The transverse-field Ising model on a Möbius ladder with 8 rungs, at Γ = 3

With Pauli matrices on 16 sites, H = C − Γ Σ Xᵢ and C = Σ J ZᵢZⱼ over 24 bonds:
J = 1 on the path 1–2–…–16, 1–9, 1–16, 2–10, 3–11, 4–12, 5–13, 6–14, 7–15, 8–16
Bound the lowest energy E₀.

Bounds are rounded outwards (lower ones down, upper ones up), and the values g(b) are rounded down before they are summed. Errors come from the printed bounds.

C is least, −20, in 16 configurations, such as {1,3,5,7,8,10,12,14} down, which frustrates 7–8, 15–16. So −20 − 16×3 = −68 ≤ E₀ ≤ −48, the energy with every X = 1. Give each site half of its bonds' energy, of size at most ½Σ|J|. Xᵢ anticommutes with that, so E₀ ≥ −16×√(3² + 1.5²) ≥ −53.666.

No off-diagonal element is positive, so E₀ ≥ min Hψ/ψ over configurations, for any ψ > 0 (Barta). Take ψ = r^(C/2) with r = 0.855. If flipping site i raises C by 2bᵢ, then Hψ/ψ = Σ g(bᵢ) with g(b) = −b/2 − 3×0.855ᵇ, which is at least −3.376 at b = 3, −3.065 at 1, −3.009 at −1, −3.3 at −3. The worst configuration at 7 of the 21 values of C:
C | configurations | down spins of the worst | Hψ/ψ
−20 | 16 | {1,3,5,7,8,10,12,14} | 12g(3) + 4g(1) ≥ −52.772
−18 | 32 | {1,3,5,7,10,12,14} | 12g(3) + 2g(1) + 2g(−1) ≥ −52.66
−16 | 32 | {1,3,5,6,8,10,12,14} | 10g(3) + 4g(1) + 2g(−1) ≥ −52.038
−6 | 4928 | {1,3,5,10,12} | 8g(3) + 2g(1) + 2g(−1) + 4g(−3) ≥ −52.356
0 | 11,256 | {1,3,8,10} | 6g(3) + 2g(1) + 2g(−1) + 6g(−3) ≥ −52.204
8 | 2700 | {1,2,8,10} | 2g(3) + 3g(1) + 4g(−1) + 7g(−3) ≥ −51.083
24 | 2 | {} | 16g(−3) ≥ −52.8
The other 14 values of C give at least −52.508, so Barta's bound is E₀ ≥ −52.8.

The eigenvector certifies −50.15341 ≤ E₀ ≤ −50.15340. It has mean X ≈ 0.95, and weight ≈ 0.0081 on the 16 minima of C. Optimized Barta and Rayleigh bounds, with sizes counted after symmetry, and errors from that upper end relative to the 2.1534 that it gains below −48:
  log ψ ∝ C (1 parameter): −52.770 (122%) and −50.095 (2.7%)
  a weight per bond (2 parameters): −52.697 (118%) and −50.096 (2.7%)
  + ZᵢZⱼ at distance 2 (4 parameters, 0.1 s): −50.647 (23%) and −50.1498 (0.17%)
  + all ZᵢZⱼ (8 parameters, 0.1 s): −50.370 (10%) and −50.15299 (0.019%)
  + any function of each bᵢ (9 parameters, 0.1 s): −50.262 (5.0%) and −50.15324 (<0.01%)
Minimizing ⟨H⟩ subject only to ⟨O†O⟩ ≥ 0 needs no enumeration. It gives −50.241 (4.1%; 25 moments) with O spanned by 1 and single Paulis, −50.241 (4.1%; 49 moments) with bond ZZ too and −50.1571 (0.17%; 289 moments, 0.8 s) with all bond strings.

The two simple lower bounds at other fields, each retuned, with wC shared out among the sites and the rest bounded by C's minimum:
Γ | w | anticommutation ≥ | r | Barta ≥ | E₀ ≤
0.25 | 0.25 | −22.22 | 0.45 | −20.73 | −20.35
1 | 1 | −28.85 | 0.682 | −26.54 | −24.56
10 | 1 | −161.79 | 0.9518 | −161.56 | −160.60